Weighted clusters for the spin-1/2 Heisenberg model on the line graph of the PtS net, J = (1, 0.5, 0.8, 0.2, 0.5)

Spins 1/2 sit on the infinite line graph of the PtS net (a site on each of its bonds, with two sites joined if those bonds meet). Its 3D cell has eight sites (A1 to A8), and A4(0,1,0) is A4 shifted by (0,1,0) cells. Each cell's 24 bonds form five symmetry classes:
class 1, J₁ = 1: A1–A2, A3–A4, A5–A8, A6–A7 (making dimers)
class 2, J₂ = 0.5: A1–A4(0,1,0), A2–A3(0,1,0), A5–A6, A7–A8 (making dimers)
class 3, J₃ = 0.8: A1–A3(0,1,0), A2–A4(0,1,0), A5–A7, A6–A8 (making dimers)
class 4, J₄ = 0.2: A1–A6(1,0,1), A1–A8(0,0,1), A2–A5, A2–A7(1,0,0), A3–A6(1,0,1), A3–A8(0,0,1), A4–A5, A4–A7(1,0,0) (making squares)
class 5, J₅ = 0.5: A1–A3, A2–A4, A5–A7(1,0,0), A6–A8(−1,0,0) (making dimers)
H = Σ J Sᵢ·Sⱼ counts each bond once, with ħ = 1. Bound the ground-state energy per site, e.

Bounds are rounded outwards (lower ones down, upper ones up). Gaps and percentages come from the printed numbers.

Let c₁, c₂, c₃, c₄, c₅ be the means of ⟨S·S⟩ over each class. Then e = 0.5 c₁ + 0.25 c₂ + 0.4 c₃ + 0.2 c₄ + 0.25 c₅. Adding angular momenta shows c₁ + c₃ + c₅ ≥ −5/4 on a three-arm star (A1, A2, A3, A3(0,1,0)), c₁ + 2c₄ + c₅ ≥ −3/2 on a four-arm star (A1, A2, A3, A8(0,0,1), A6(1,0,1)) and c₁ + c₂ + c₃ ≥ −3/4 on a triangle (A1, A2, A3(0,1,0)). Multiplying by 0.15, 0.1 and 0.25 and summing gives e ≥ −0.5250.

Any state bounds e from above. These repeat a unit along the given cell vectors, perhaps with commuting or disjoint gates on top, so that interval arithmetic can evaluate them on the infinite lattice.
optimized unit | repeated by | e ≤
eight unentangled spins | (1,0,0) (0,1,0) (0,0,1) | −0.225 + 10⁻⁶
eight spins with 24 commuting gates exp(−iθSᶻSᶻ), one a bond, in local axes | (1,0,0) (0,1,0) (0,0,1) | −0.375 + 10⁻⁶
two 12-site clusters | (2,−1,0) (1,1,0) (0,0,1) | −0.4129
two 12-site clusters joined by three 4-site and one 3-site gate | (2,−1,0) (1,1,0) (0,0,1) | −0.4205

For Anderson's cluster bound, spread one cell's total couplings, 4 for c₁, 2 for c₂, 3.2 for c₃, 1.6 for c₄ and 2 for c₅, over the matching terms in a cluster, to make an operator W. Averaged over its symmetry copies, ⟨W⟩ = 8e in the ground state, so e ≥ λ/8 for its lowest eigenvalue λ. The weights can be tuned, and other terms added with weights that cancel over equivalent places, since neither changes that average. These are six of 50 clusters tried with tuned weights, each the best trade-off of bound and simplicity in its size range, except V, picked as a weaker contrast:
I, A1 with its six neighbours: A1, A2, A3(0,1,0), A4(0,1,0), A3, A8(0,0,1), A6(1,0,1)
II, A1 with its six neighbours and two further sites: A1, A2, A3(0,1,0), A4(0,1,0), A3, A4, A8(0,0,1), A6(1,0,1), A1(0,−1,0)
III, A1 with its six neighbours and four further sites: A1, A2, A3(0,1,0), A4(0,1,0), A3, A4, A8(0,0,1), A6(1,0,1), A1(0,−1,0), A2(0,−1,0), A2(0,1,0)
IV, a class-5 bond with its eight neighbours and two further sites: A1, A3, A8(0,0,1), A6(1,0,1), A2, A4, A1(0,−1,0), A3(0,1,0), A2(0,−1,0), A4(0,1,0), A2(0,1,0), A4(0,−1,0)
V, a square with its eight neighbours: A1, A2, A4, A3, A5, A7(1,0,0), A8(0,0,1), A6(1,0,1), A1(0,−1,0), A2(0,−1,0), A3(0,1,0), A4(0,1,0)
VI, a class-2 bond with its eight neighbours and six further sites: A1, A4(0,1,0), A2, A3(0,1,0), A3, A2(0,1,0), A4, A1(0,1,0), A1(0,−1,0), A4(0,2,0), A2(0,−1,0), A3(0,2,0), A5(0,1,0), A8(0,0,1), A6(1,0,1), A7(1,1,0)

The table has certified lower bounds on e, with the number of free weights in brackets. The gap is from a row's best bound to the best trial state's energy, relative to that energy's magnitude, 0.4205.
cluster | sites | bonds by class | equal weights | tuned weights | added pair terms | added four-site terms | gap | seconds
I | 7 | 2+2+2+4+2 | −0.5042 | −0.4355 (5) | none free | none free | 3.6% | <0.1
II | 9 | 3+3+3+4+3 | −0.4775 | −0.4294 (9) | −0.4288 (16) | −0.4287 (100) | 2.0% | 0.7
III | 11 | 4+4+4+4+4 | −0.4628 | −0.4274 (13) | −0.4270 (28) | not run | 1.5% | 1
IV | 12 | 4+4+4+4+5 | −0.4512 | −0.4271 (6) | −0.4268 (12) | −0.4265 (84) | 1.4% | 4
V | 12 | 4+4+4+8+4 | −0.5025 | −0.4287 (2) | none free | none free | 2.0% | 0.6
VI | 16 | 6+6+6+8+6 | −0.4755 | −0.4254 (10) | −0.4252 (26) | not run | 1.1% | 27
On VI, tuned weights close 91% of the gap from −0.4755 and added pair terms 0.36%. The 11 sites of III beat the 12 of V by 0.0017.

Number the sites of III from 1 to 11. Each row's terms share its weight evenly.
for | terms | equal weight | mean in a ground state of that W | tuned weight
c₁ | 1–2 | 1 | −0.612 | 2
c₁ | 3–4 | 1 | −0.609 | 0.47
c₁ | 5–6 | 1 | −0.613 | 1.5
c₁ | 9–10 | 1 | −0.665 | 0.03
c₂ | 1–4 | 0.5 | 0.185 | −0.15
c₂ | 2–3 | 0.5 | 0.195 | 1.29
c₂ | 5–10 | 0.5 | 0.195 | −0.06
c₂ | 6–9 | 0.5 | 0.195 | 0.92
c₃ | 1–3 | 0.8 | −0.280 | 1.39
c₃ | 2–4 | 0.8 | −0.260 | 0.54
c₃ | 5–9 | 0.8 | −0.277 | 1.1
c₃ | 6–10 | 0.8 | −0.277 | 0.17
c₄ | 1–7, 1–8 | 0.8 | 0.000 | 0.89
c₄ | 5–7, 5–8 | 0.8 | 0.000 | 0.71
c₅ | 1–5 | 0.5 | −0.213 | 1.63
c₅ | 2–6 | 0.5 | −0.216 | 0.1
c₅ | 4–11 | 0.5 | −0.246 | 0.21
c₅ | 7–8 | 0.5 | −0.750 | 0.06
Equal weights let c₅ be −0.750 on 7–8 but −0.213 on the equivalent 1–5. Tuning gives these two terms the weights 0.060 and 1.6, and both means become −0.208 in a mixture of the tuned W's lowest states. For total Sᶻ = 1/2, 3/2, 5/2, 7/2, 9/2, W's lowest levels are −3.4193, −3.4193, −3.3460, −2.7322, −0.7894, and no other sector goes below the least of them. With these rounded weights, interval Cholesky factorization proves W ≥ −3.4194, so e ≥ −0.4275. The table's −0.4274 comes from a separate certificate, with the weights tuned to seven decimals.

That optimum still tells apart operators that the lattice makes equivalent. Added terms equalize the set below, the best of up to four tried, using four of the 15 further free weights.
added terms | mean beforehand | weight
S·S on 1–9 | 0.075 | 0.006
S·S on 2–10 | 0.073 | −0.069
S·S on 2–11 | 0.071 | −0.07
S·S on 3–5 | 0.084 | 0.051
S·S on 4–6 | 0.087 | 0.082
The 18 earlier weights are now 2.353, 0.401, 1.221, 0.025, −0.048, 1.24, −0.095, 0.903, 1.466, 0.657, 0.973, 0.104, 0.935, 0.665, 1.627, 0.143, 0.167, 0.063. With this rounding, W ≥ −3.4178, so e ≥ −0.4273, a gain of 0.0002. The table's −0.4270 comes from a separate certificate, with all 28 free weights tuned to seven decimals.

The best lower bound is the table's entry for VI with added pair terms, whose certificate isn't printed. So −0.4252 ≤ e ≤ −0.4205, which is 0.1955 to 0.2002 below the unentangled state's −0.225. Diagonalizing 16 sites with periods (1,1,0) (1,−1,0) (0,0,1) gives an uncertified −0.4278, which the lower bound rules out for the infinite lattice.
uncertified mean | optimum of cluster VI | best trial state | difference × coefficient in e
c₁ | −0.6180 | −0.6295 | −0.0058
c₂ | 0.1872 | 0.1751 | −0.0030
c₃ | −0.2624 | −0.2407 | 0.0087
c₄ | −0.0342 | 0.0000 | 0.0068
c₅ | −0.2045 | −0.2131 | −0.0022
The last column adds up to 0.0045, which differs from cluster VI's gap of 0.0047 owing to rounding.

Retuning cluster IV, without added terms, at other values of J₂ gives these bounds, beside some of its uncertified means:
J₂ | e ≥ | c₂
−0.1 | −0.4941 | 0.24
0.1 | −0.4706 | 0.23
0.3 | −0.4480 | 0.22
0.7 | −0.4107 | 0.12
0.9 | −0.4128 | −0.22
1.3 | −0.5176 | −0.67
Used as a trial state at another J₂, the original ground state has energy e + (0.5 c₂)(J₂ − 0.5), which can't be below that row's bound. Since e ≤ −0.4205, J₂ = 0.7 gives c₂ ≥ (−0.4107 + 0.4205)/0.1 ≥ 0.098 and J₂ = −0.1 gives c₂ ≤ (−0.4941 + 0.4205)/(−0.3) ≤ 0.246.